Two-dimensional H₂⁺ at a bond length of 0.8: a short moment bootstrap, with its complete proof

An electron moves in the xz plane around two fixed nuclei on the z axis: A, of charge 1, at z = −0.4, and B, of charge 1, at z = 0.4. Its distances are a from A and b from B. E is the ground-state energy. In atomic units, without the constant Coulomb energy between A and B,
  H = −∇²/2 + V, with V = −1/a − 1/b.
A large variational calculation gives E ≈ −3.93042 (computed), and the continuum starts at 0. The task is to bound E from below without a basis set, by a proof that can be checked by hand.

Use the elliptic coordinates λ = 5(a + b)/4 and μ = 5(a − b)/4, and let p = λ² − μ², so that λ ≥ 1, −1 ≤ μ ≤ 1 and V = −5λ/p. The lowest state is unique and has no nodes, so it is a function of λ and μ that is even in μ. With Δ = ∇²,
  |∇λ|² = 25(λ² − 1)/(4p), |∇μ|² = 25(1 − μ²)/(4p), ∇λ·∇μ = 0, Δλ = 25λ/(4p), Δμ = −25μ/(4p).

Let ψ be the lowest state, ⟨X⟩ the mean of X with weight |ψ|², and g = ∇ ln ψ. For any function f, ⟨f(H − E)⟩ = 0, which after integrating by parts reads
  ⟨f|g|²/2 + f(V − E) − Δf/4⟩ = 0.
For any vector field Y, integrating by parts gives
  ⟨Y·g + div Y/2⟩ = 0,
where div(h∇v) = ∇h·∇v + hΔv. Here Y and ∇f must stay bounded near the charges, have no jumps, and grow at most like a power, so that no boundary term is left. The bootstrap keeps a few of these identities, forgets that they come from a wave function, and allows any probability distribution of the configuration and of g that satisfies them. The bound is the lowest energy of any allowed distribution. An identity that this distribution already satisfies can't improve it alone. One that it violates may not either, if other distributions tie with it. To prove a bound, add the identities with multipliers, so that f and Y become sums. Completing the square in g gives
  ⟨f(V − E) − Δf/4 + div Y/2 − |Y|²/(2f)⟩ ≤ 0, provided that f ≥ 0.
So if the function in these brackets is nowhere negative with E₀ in place of E, then (E − E₀)⟨f⟩ ≥ 0, and E ≥ E₀. “Proved” means that this was verified rigorously for all configurations by Bernstein subdivision. Proved bounds are rounded outwards. Limits are for ε → 0⁺, and a vanishing probability can still add to a mean that is large there. The distributions are rounded, so they meet even the kept identities only to within about 3% of their terms.

Each round scans a list of 15 simple identities for single additions, taking each f with its matching Y. It also looks for groups, by adding all the identities up to some degree and, if they gain, dropping the least useful in turn. It sets aside additions that gain too little, are numerically doubtful, or would bring more than 6 new identities or 9 in all. Of the rest it keeps the one with the largest estimate of ln(old gap/new gap)/(n + 1), even if another has a better bound. Here n is the number of identities added, and the gap is to the computed E. Any other additions shown are picked afterwards, and only if their bounds are worse and don't nearly tie. The tests on the distributions also come afterwards, and play no part in the choice.

Start with (1) and (2):
  (1) f = 1: ⟨|g|²⟩/2 − 5⟨λ/p⟩ − E = 0.
  (2) Y = ∇λ: ⟨∇λ·g⟩ + 25⟨λ/p⟩/8 = 0.
With f = 1 and Y = 1.6∇λ, E ≥ −8 is proved.
The allowed distribution with the lowest energy is about this one (computed), which no wave function has:
  probability 1 at λ = 2, μ = 1 (on the axis, 0.40 from B), with g = −1.6∇λ
  probability 5.1ε at λ = 1 + ε, μ = 1 (at B), with g = −1.6∇λ

Round 1. Some of the candidate identities, tested on this distribution with E = −8:
  (3) Y = μ²∇λ: ⟨μ²∇λ·g⟩ + 25⟨λμ²/p⟩/8 = 0.
    Here the left side is −10.0 + 10.1 ≈ 0.1.
  (4) Y = μ∇μ: ⟨μ∇μ·g⟩ + 25⟨1/p⟩/8 − 25⟨μ²/p⟩/4 = 0.
    Here the left side is 0 + 9.0 − 18.0 ≈ −9.0.
  (5) Y = λμ∇μ: ⟨λμ∇μ·g⟩ + 25⟨λ/p⟩/8 − 25⟨λμ²/p⟩/4 = 0.
    Here the left side is 0 + 10.1 − 20.1 ≈ −10.0.
  (6) f = λ: ⟨λ|g|²⟩/2 − 25⟨λ/p⟩/16 − 5⟨λ²/p⟩ − E⟨λ⟩ = 0.
    Here the left side is 16.0 − 5.0 − 19.4 + 16.0 ≈ 7.6.
  (7) Y = λ∇λ: ⟨λ∇λ·g⟩ + 25⟨λ²/p⟩/4 − 25⟨1/p⟩/8 = 0.
    Here the left side is −20.0 + 24.3 − 9.0 ≈ −4.7.
Adding identities to those kept so far would give (computed):
  (3): no gain (meaning under about 1% of what is left to gain)
  (4): E ≥ −4.1
  (5): E ≥ −4.3
  (6) and (7): no gain
Keep (4). With f = 1 and Y = 1.05∇λ − 0.6μ∇μ, E ≥ −4.15 is proved.
The allowed distribution with the lowest energy is about this one (computed), which no wave function has:
  probability 1 at λ = 1.27, μ = 0.8 (0.19 from B), with g = −1.05∇λ + 0.48∇μ

Round 2. Some of the candidate identities, tested on this distribution with E = −4.15:
  (8) f = λ²: ⟨λ²|g|²⟩/2 + 25⟨1/p⟩/8 − 25⟨λ²/p⟩/4 − 5⟨λ³/p⟩ − E⟨λ²⟩ = 0.
    Here the left side is 3.9 + 3.2 − 10.4 − 10.5 + 6.7 ≈ −7.1.
  (9) Y = λ²∇λ: ⟨λ²∇λ·g⟩ + 75⟨λ³/p⟩/8 − 25⟨λ/p⟩/4 = 0.
    Here the left side is −6.7 + 19.7 − 8.2 ≈ 4.8.
  (6) as above.
    Here the left side is 3.09 − 2.04 − 8.29 + 5.27 ≈ −1.97.
  (7) as above.
    Here the left side is −5.3 + 10.4 − 3.2 ≈ 1.9.
  (10) Y = μ³∇μ: ⟨μ³∇μ·g⟩ + 75⟨μ²/p⟩/8 − 25⟨μ⁴/p⟩/2 = 0.
    Here the left side is 0.57 + 6.17 − 5.26 ≈ 1.48.
  (11) f = μ²: ⟨μ²|g|²⟩/2 − 25⟨1/p⟩/8 + 25⟨μ²/p⟩/4 − 5⟨λμ²/p⟩ − E⟨μ²⟩ = 0.
    Here the left side is 1.56 − 3.21 + 4.11 − 4.18 + 2.66 ≈ 0.94.
  (3) as above.
    Here the left side is −2.65 + 2.61 ≈ −0.04.
Adding identities to those kept so far would give (computed):
  (8) and (9): no gain
  (6) and (7): E ≥ −4.123
  (10): E ≥ −4.012
  (3) and (11): E ≥ −4.014
Keep (10). The optimum is near f = 1 and Y = 1.03∇λ + (0.0962μ³ − 0.683μ)∇μ.
The search goes on, and adds identities in two more rounds. A short proof is then sought for each round in turn, from the last back, and this is the latest round that gives one. The best bound proved along the way, by Bernstein subdivision, is E ≥ −3.9377, with f = 1 + 0.01λ² − 0.036μ⁴ and Y = (0.97166 + 0.072λ − 0.043μ⁴)∇λ + (0.048μ³ − 0.6889μ)∇μ.

No short proof is found for E₀ = −4.02, so settle for E₀ = −4.04. Try larger and larger scales for the multipliers, rounding them to whole numbers one at a time and optimizing the rest again. The shortest proof found has f = 100 and Y = 103∇λ + (10μ³ − 69μ)∇μ. Then
  Δf = 0
  div Y = −25(69 − 103λ − 168μ² + 40μ⁴)/(4p)
  |Y|² = 265225(λ² − 1)/(4p) + 25(1 − μ²)(10μ³ − 69μ)²/(4p)
  U = f(V − E₀) − Δf/4 + div Y/2 = 0.125(3232p − 25(69 + 57λ − 168μ² + 40μ⁴))/p
No term of f is negative, so it remains to show that 2fU ≥ |Y|². Multiply by D = 4(λ² − μ²), which is positive:
  2DU = −1725 − 1425λ + 3232λ² + 968μ² − 1000μ⁴
  D|Y|² = −265225 + 265225λ² + 119025μ² − 153525μ⁴ + 37000μ⁶ − 2500μ⁸
  N = D(2fU − |Y|²) = 92725 − 142500λ + 57975λ² − 22225μ² + 53525μ⁴ − 37000μ⁶ + 2500μ⁸
N/(Df²) is lowest near λ = 1.3, μ = 0.51, so try simple squares, including some that are small there, along with factors that can't be negative in any configuration, and choose among them by linear programming:
  N = 3570(5 − 4λ)² + 2000(1 − 4μ²)²(1 − μ²) + 5(1 − μ²)(113λ² + 287λ²μ² + 34μ⁴) + 5μ⁴(113 + 58μ²)(λ² − μ²) + 5(1 − μ²)³(295 + 58λ² + 186μ⁴) + 300λ + 200μ² + 930μ¹⁰
In the final forms, every term is a product of squares and of factors that are nonnegative in the allowed ranges, so N ≥ 0 everywhere, and E ≥ −4.04.